21 free fermions in a polyomino of 13 squares

· · · A ·
· · · B ·
C D E F G
H I J K ·
L M · · ·

A to M are unit squares. Spinless fermions fill the lowest 21 levels λₙ of the continuum −∇² in their union, which has hard walls. Bound each level and the total energy. How sharp is Yang's inequality?

Bounds are rounded outwards (lower ones down, upper ones up). Gaps and percentages come from the printed bounds.

With area 13, the Li–Yau bound on the sum is 2π×21²/13 ≥ 213.1. Cutting the region into rectangles, and freeing each side that isn't entirely wall, lowers every level. A rectangle's levels are π² times the sum of (half-waves/length)² along x and y:

piece | size | hard on | levels/π²
AB | 1×2 | left, right, top | 1 + (1/4)² = 17/16; 1 + (3/4)² = 25/16; too high: 1 + (5/4)² = 41/16
CDHILM | 2×3 | left, bottom, top | (1/4)² + (1/3)² = 25/144; (1/4)² + (2/3)² = 73/144; (3/4)² + (1/3)² = 97/144; (3/4)² + (2/3)² = 145/144; (1/4)² + 1 = 17/16; (3/4)² + 1 = 25/16; (5/4)² + (1/3)² = 241/144; (1/4)² + (4/3)² = 265/144; (5/4)² + (2/3)² = 289/144; too high: (3/4)² + (4/3)² = 337/144
EFJK | 2×2 | bottom | 0 + (1/4)² = 1/16; (1/2)² + (1/4)² = 5/16; 0 + (3/4)² = 9/16; (1/2)² + (3/4)² = 13/16; 1 + (1/4)² = 17/16; 0 + (5/4)² = 25/16; 1 + (3/4)² = 25/16; (1/2)² + (5/4)² = 29/16; (3/2)² + (1/4)² = 37/16; too high: 1 + (5/4)² = 41/16
G | 1×1 | right, bottom, top | (1/2)² + 1 = 5/4; too high: (3/2)² + 1 = 13/4

Hard partitions raise every level:

piece | size | levels/π²
AB | 1×2 | 1 + (1/2)² = 5/4; 1 + 1 = 2; 1 + (3/2)² = 13/4; too high: 2² + (1/2)² = 17/4
CDHILM | 2×3 | (1/2)² + (1/3)² = 13/36; (1/2)² + (2/3)² = 25/36; 1 + (1/3)² = 10/9; (1/2)² + 1 = 5/4; 1 + (2/3)² = 13/9; 1 + 1 = 2; (1/2)² + (4/3)² = 73/36; (3/2)² + (1/3)² = 85/36; (3/2)² + (2/3)² = 97/36; 1 + (4/3)² = 25/9; (1/2)² + (5/3)² = 109/36; (3/2)² + 1 = 13/4; too high: 1 + (5/3)² = 34/9
EFJK | 2×2 | (1/2)² + (1/2)² = 1/2; (1/2)² + 1 = 5/4; 1 + (1/2)² = 5/4; 1 + 1 = 2; (1/2)² + (3/2)² = 5/2; (3/2)² + (1/2)² = 5/2; 1 + (3/2)² = 13/4; (3/2)² + 1 = 13/4; too high: (1/2)² + 2² = 17/4
G | 1×1 | 1 + 1 = 2; too high: 1 + 2² = 5

Crouzeix–Raviart levels μₙ on triangles of diameter at most h give 1/λₙ ≤ 1/μₙ + (0.1893h)² (Liu). This proves λ₂₄ ≥ 30.2, which lets the Lehmann–Goerisch method turn 23 piecewise polynomial Ritz functions into lower bounds. Level by level, there are four lower bounds and two upper ones:

n | ≥ cut | ≥ enclosing 5×5 box | ≥ Liu | ≥ Lehmann | ≤ Ritz | ≤ partitioned
1 | 0.61 | 0.78 | 2.50 | 2.51184 | 2.51186 | 3.57
2 | 1.71 | 1.97 | 3.97 | 3.98911 | 3.98913 | 4.94
3 | 3.08 | 1.97 | 6.09 | 6.11796 | 6.11797 | 6.86
4 | 5.00 | 3.15 | 7.19 | 7.24137 | 7.24139 | 10.97
5 | 5.55 | 3.94 | 9.29 | 9.35995 | 9.35998 | 12.34
6 | 6.64 | 3.94 | 10.27 | 10.33876 | 10.33878 | 12.34
7 | 8.01 | 5.13 | 11.62 | 11.68775 | 11.68777 | 12.34
8 | 9.93 | 5.13 | 12.17 | 12.23564 | 12.23566 | 12.34
9 | 10.48 | 6.71 | 13.16 | 13.25454 | 13.25458 | 14.26
10 | 10.48 | 6.71 | 13.53 | 13.61854 | 13.61856 | 19.74
11 | 10.48 | 7.10 | 15.47 | 15.59397 | 15.59401 | 19.74
12 | 12.33 | 7.89 | 16.97 | 17.08989 | 17.08992 | 19.74
13 | 15.42 | 7.89 | 17.76 | 17.91160 | 17.91163 | 19.74
14 | 15.42 | 9.86 | 19.40 | 19.59006 | 19.59011 | 20.02
15 | 15.42 | 9.86 | 19.60 | 19.73920 | 19.73921 | 23.31
16 | 15.42 | 10.26 | 21.92 | 22.14119 | 22.14129 | 24.68
17 | 16.51 | 10.26 | 22.09 | 22.36135 | 22.36149 | 24.68
18 | 17.88 | 11.44 | 23.97 | 24.25496 | 24.25518 | 26.60
19 | 18.16 | 11.44 | 24.52 | 24.76452 | 24.76484 | 27.42
20 | 19.80 | 12.63 | 25.58 | 25.89653 | 25.89694 | 29.89
21 | 22.82 | 13.42 | 27.09 | 27.37589 | 27.37690 | 32.08

Below, bracketing sums the cut and partitioned columns, and the finer Liu row and the last row sum theirs. The other rows are separate runs. Rows with a polynomial degree use Lehmann–Goerisch and Ritz, on meshes that are plain or graded towards the re-entrant corners. Liu's totals are compared with the last upper bound.

method | size | total ≥ | total ≤ | gap/upper | time
bracketing | 4 and 4 pieces | 241 | 378 | 36% | –
Liu, h = 0.35 | 584 edges | 289.9 | – | 11% | 0.1 s
Liu, h = 0.088 | 9824 edges | 324.1 | – | 0.91% | 1.4 s
degree 2 | 169 functions | no bound, as Ritz value 23 is 31.51 | 340.4 | – | 20 ms
degree 3 | 409 functions | 320.9 | 327.9 | 2.1% | 70 ms
degree 3, graded | 817 functions | 324.3 | 327.5 | 0.98% | 0.1 s
degree 5, graded | 3521 functions | 327.0746 | 327.0772 | 0.00079% | 0.5 s

In the plane, Yang's second inequality limits each level to three times the mean of those before it. For n = 2 to 21, the Ritz values make that at most 7.54, 9.76, 12.7, 14.9, 17.6, 19.8, 22.0, 23.9, 25.6, 27.2, 28.9, 30.8, 32.6, 34.5, 36.1, 38.0, 39.7, 41.6, 43.3, 45.0. It comes closest at n = 5, where Lehmann's bound is 63% of the limit.